Casimir bounds for Mn₆Fe₄ as a 10-site fragment of the triangular lattice

Sites 1, 2, 4, 7 are Fe³⁺ (s = 5/2); sites 3, 5, 6, 8, 9, 10 are Mn³⁺ (s = 2). H = Σ J Sᵢ·Sⱼ over 16 bonds (model values, cm⁻¹):
J = 30 on 1–3, 2–3, 4–5, 4–8, 6–7, 7–10
J = 20 on 3–5, 3–6, 5–6, 5–8, 5–9, 6–9, 6–10, 8–9, 9–10
J = 10 on 1–2
Bound E₀, the lowest of its 2.0×10⁷ energies, by splitting H into solvable pieces.

Bounds are rounded outwards (lower ones down, upper ones up). Gaps, the slack and its shares come from the printed numbers.

If H is a sum of pieces, E₀ is at least the sum of their lowest eigenvalues. S(A) sums the spins on the sites A, so S(A)² = Σ s(s+1) + 2Σ Sᵢ·Sⱼ. Two such spins of sizes a and b, coupled to c (written a ⊗ b → c), have S(A)·S(B) = [c(c+1) − a(a+1) − b(b+1)]/2. Images are under the 4 symmetries generated by (1 2) and (4 7)(5 6)(8 10).

Minimizing each bond, E₀ ≥ −10×(5/2)×(5/2 + 1) − 6×30×2×(5/2 + 1) − 9×20×2×(2 + 1) = −2427.5. That would need S₅·S(3,4,6,8,9) = −4×6 − 7 = −31, below its minimum −23.

A star is a site with some of its neighbours. A linear program shares the couplings among stars:
  10 S₅·S(3,4,6,8,9) ≥ −10×2×(21/2 + 1) = −230; likewise S₆·S(3,5,7,9,10)
  10 S₃·S(1,2,5,6) ≥ −10×2×(9 + 1) = −200
  10 S₉·S(5,6,8,10) ≥ −10×2×(8 + 1) = −180
  10 S₈·S(4,5,9) ≥ −10×2×(13/2 + 1) = −150; likewise S₁₀·S(6,7,9)
  5 S₁·S(2,3) ≥ −5×(5/2)×(9/2 + 1) = −68.75; likewise S₂·S(1,3)
  15 S₃·S(1,2) ≥ −15×2×(5 + 1) = −180
  20 S₄·S(5,8) ≥ −20×(5/2)×(4 + 1) = −250; likewise S₇·S(6,10)
Pairs in several pieces get their full J: 2×5 = 10 on 1–2; 15 + 10 + 5 = 30 on 1–3; 2×10 = 20 on 3–5, 5–6, 5–8, 5–9, 8–9; 20 + 10 = 30 on 4–5, 4–8 (and pairs equivalent by symmetry). So E₀ ≥ −2×230 − 200 − 180 − 2×150 − 2×68.75 − 180 − 2×250 = −1957.5. No weights do better: ⟨Sᵢ·Sⱼ⟩ = −7.75 on 1–2; −6 on 1–3, 2–3; −4 on 3–5, 3–6, 5–8, 6–10, 8–9, 9–10; −5.5 on 4–5, 6–7; −7 on 4–8, 7–10; −4.5 on 5–6; −5 on 5–9, 6–9 obeys all such inequalities at this energy. But it makes S(1,2,3)² = 23.5 + 2×(−7.75 − 2×6) = −16, below its minimum 0.

Adding triangles:
  20 S₉·S(5,6,8,10) ≥ −20×2×(8 + 1) = −360
  5 S(1,2,3)² ≥ 0
  20 S₃·S(1,2) ≥ −20×2×(5 + 1) = −240
  10 S(3,5,6)² ≥ 0
  10 S₄·S(5,8) ≥ −10×(5/2)×(4 + 1) = −125; likewise S₇·S(6,10)
  10 S(4,5,8)² ≥ 10×(1/2)×(3/2) = 7.5; likewise S(6,7,10)²
Pairs in several pieces get their full J: 20 + 10 = 30 on 1–3, 4–5, 4–8 (and pairs equivalent by symmetry). Subtract the squares' s(s+1) terms, 75×6 + 30×8.75 = 712.5. So E₀ ≥ −360 − 240 − 2×125 + 2×7.5 − 712.5 = −1547.5. Bicliques such as S(3,9)·S(5,6) gain nothing.

S(A)², S(B)² and S(A)·S(B) commute, so mixed pieces are solvable too, bonded or not:
  20 S₃·S(1,2,5,6) + 2.3 S(1,2,5,6)² is least at 2 ⊗ 8 → 6: 20×(−18) + 2.3×72 = −194.4
  −2.4 S(5,6)·S(1,2,8) + 2.2 S(5,6)² + 0.4 S(1,2,8)² is least at 3 ⊗ 7 → 10: −2.4×21 + 2.2×12 + 0.4×56 = −1.6 [2 images]
  −S₈·S(1,2,6,10) + 0.1 S(1,2,6,10)² is least at 2 ⊗ 9 → 11: −18 + 0.1×90 = −9 [2 images]
  20 S₉·S(5,6,8,10) + 2.5 S(5,6,8,10)² is least at 2 ⊗ 8 → 6: 20×(−18) + 2.5×72 = −180
  10 S₃·S(1,2) + 1.7 S(1,2)² is least at 2 ⊗ 5 → 3: 10×(−12) + 1.7×30 = −69
  30 S₄·S(5,8) + 9.4 S(5,8)² is least at 5/2 ⊗ 3 → 1/2: 30×(−10) + 9.4×12 = −187.2 [2 images]
  −1.6 S₈·S(5,6) + 0.4 S(5,6)² is least at 2 ⊗ 4 → 6: −1.6×8 + 0.4×20 = −4.8 [2 images]
  −3 S₈·S₁₀ ≥ −3×2×2 = −12
Pairs in several pieces get their full J: 4.6 + 3.4 + 2×0.8 + 2×0.2 = 10 on 1–2; 20 + 10 = 30 on 1–3; 4.6 + 0.2 − 2×2.4 = 0 on 1–5; 0.8 + 0.2 − 1 = 0 on 1–8; 5 + 4.6 + 2×4.4 + 2×0.8 = 20 on 5–6; 18.8 + 5 + 0.2 − 1.6 − 2.4 = 20 on 5–8; 5 − 1 − 1.6 − 2.4 = 0 on 5–10; 5 − 2×1 − 3 = 0 on 8–10 (and pairs equivalent by symmetry). Subtract the squares' s(s+1) terms, 63.8×6 + 10×8.75 = 470.3. So E₀ ≥ −194.4 − 2×1.6 − 2×9 − 180 − 69 − 2×187.2 − 2×4.8 − 12 − 470.3 = −1330.9.

Any state's mean energy bounds E₀ from above. A collinear state with 3, 4, 7, 9 down frustrates 1–2, 5–6, 5–8, 6–10 and gives −6×150 − 6×80 + 62.5 + 3×80 = −1077.5. In a coupled state Sᵢ acts as gᵢS(A) (projection theorem), with g = 1 at first. Joining A to B adds the energy K times the product S(A)·S(B), where K = Σ J gᵢgⱼ over the bonds between them:
  Align S(1,2) to 5: g = 1/2, inner bonds 10×6.25 = 62.5.
  Align S(5,8) to 4: g = 1/2, inner bonds 20×4 = 80.
  Align S(6,10) to 4: g = 1/2, inner bonds 20×4 = 80.
  S₄ with S(5,8), 5/2 ⊗ 4 → 3/2: product (3.75 − 8.75 − 20)/2 = −12.5, K = 2×30×(1/2) = 30, energy −375; g scales by (8.75 − 12.5)/3.75 = −1 and 2.
  S(6,10) with S₇, 4 ⊗ 5/2 → 3/2: product (3.75 − 20 − 8.75)/2 = −12.5, K = 2×30×(1/2) = 30, energy −375; g scales by (20 − 12.5)/3.75 = 2 and −1.
  S(4,5,8) with S(6,7,10), 3/2 ⊗ 3/2 → 3: product (12 − 3.75 − 3.75)/2 = 2.25, K = 20, energy 45; g scales by 1/2 and 1/2.
  S(4…8,10) with S₉, 3 ⊗ 2 → 1: product (2 − 12 − 6)/2 = −8, K = 4×20×(1/2) = 40, energy −320; g scales by (12 − 8)/2 = 2 and −1.
  S(1,2) with S(4…10), 5 ⊗ 1 → 6: product (42 − 30 − 2)/2 = 5, K = 0, energy 0; g scales by (30 + 5)/42 = 5/6 and 1/6.
  S(1,2,4…10) with S₃, 6 ⊗ 2 → 4: product (20 − 42 − 6)/2 = −14, K = 2×30×(5/12) + 2×20×(1/6) = 95/3, energy −1330/3.
So E₀ ≤ 62.5 + 2×80 − 2×375 + 45 − 320 − 1330/3 = −7475/6, with S = 4.

method | certified E₀ | relative gap to −1288.5
16 bonds | ≥ −2427.5 | 88%
+ 86 stars | ≥ −1957.5 | 52%
+ 7 triangles | ≥ −1547.5 | 20%
+ 5 bicliques | ≥ −1547.5 | 20%
12 pieces as above | ≥ −1330.9 | 3.3%
best mixed pieces found (0.9 s) | ≥ −1330.5 | 3.3%
SDP, ⟨O†O⟩ ≥ 0 for O linear in the spins (22 moments, <0.1 s) | ≥ −1577.3 | 22%
SDP, O quadratic (416 moments, 0.2 s) | ≥ −1294.1 | 0.43%
collinear | ≤ −1077.5 | 16%
coupled | ≤ −1245.8 | 3.3%
matrix-product state (80 multiplets kept, S = 4, 3 s) | ≤ −1288.5 | 0

Uncertified ⟨Sᵢ·Sⱼ⟩, averaged over images, in the matrix-product state (coupled state in brackets): 6.25 (6.25) on 1–2, −5.76 (−5.83) on 1–3, −3.67 (−2.33) on 3–5, −6.15 (−6.25) on 4–5, −6.09 (−6.25) on 4–8, 2.73 (2.25) on 5–6, 3.91 (4.00) on 5–8, −4.02 (−4.00) on 5–9, −4.36 (−4.00) on 8–9. The last split's slack, −1288.5 + 1330.9 = 42.4, divides among its pieces by how far their means in that state (from unrounded correlations) exceed their minima:
piece | mean | minimum | share with images
30 S₄·S(5,8) + 9.4 S(5,8)² | −181.0 | −187.2 | 29%
−2.4 S(5,6)·S(1,2,8) + 2.2 S(5,6)² + 0.4 S(1,2,8)² | 2.3 | −1.6 | 18%
−S₈·S(1,2,6,10) + 0.1 S(1,2,6,10)² | −6.1 | −9 | 14%
10 S₃·S(1,2) + 1.7 S(1,2)² | −64.2 | −69 | 11%
20 S₃·S(1,2,5,6) + 2.3 S(1,2,5,6)² | −190.4 | −194.4 | 9%
20 S₉·S(5,6,8,10) + 2.5 S(5,6,8,10)² | −176.0 | −180 | 9%
−3 S₈·S₁₀ | −9.9 | −12 | 5%
−1.6 S₈·S(5,6) + 0.4 S(5,6)² | −4.06 | −4.8 | 3%
Rounding makes the shares total 98%.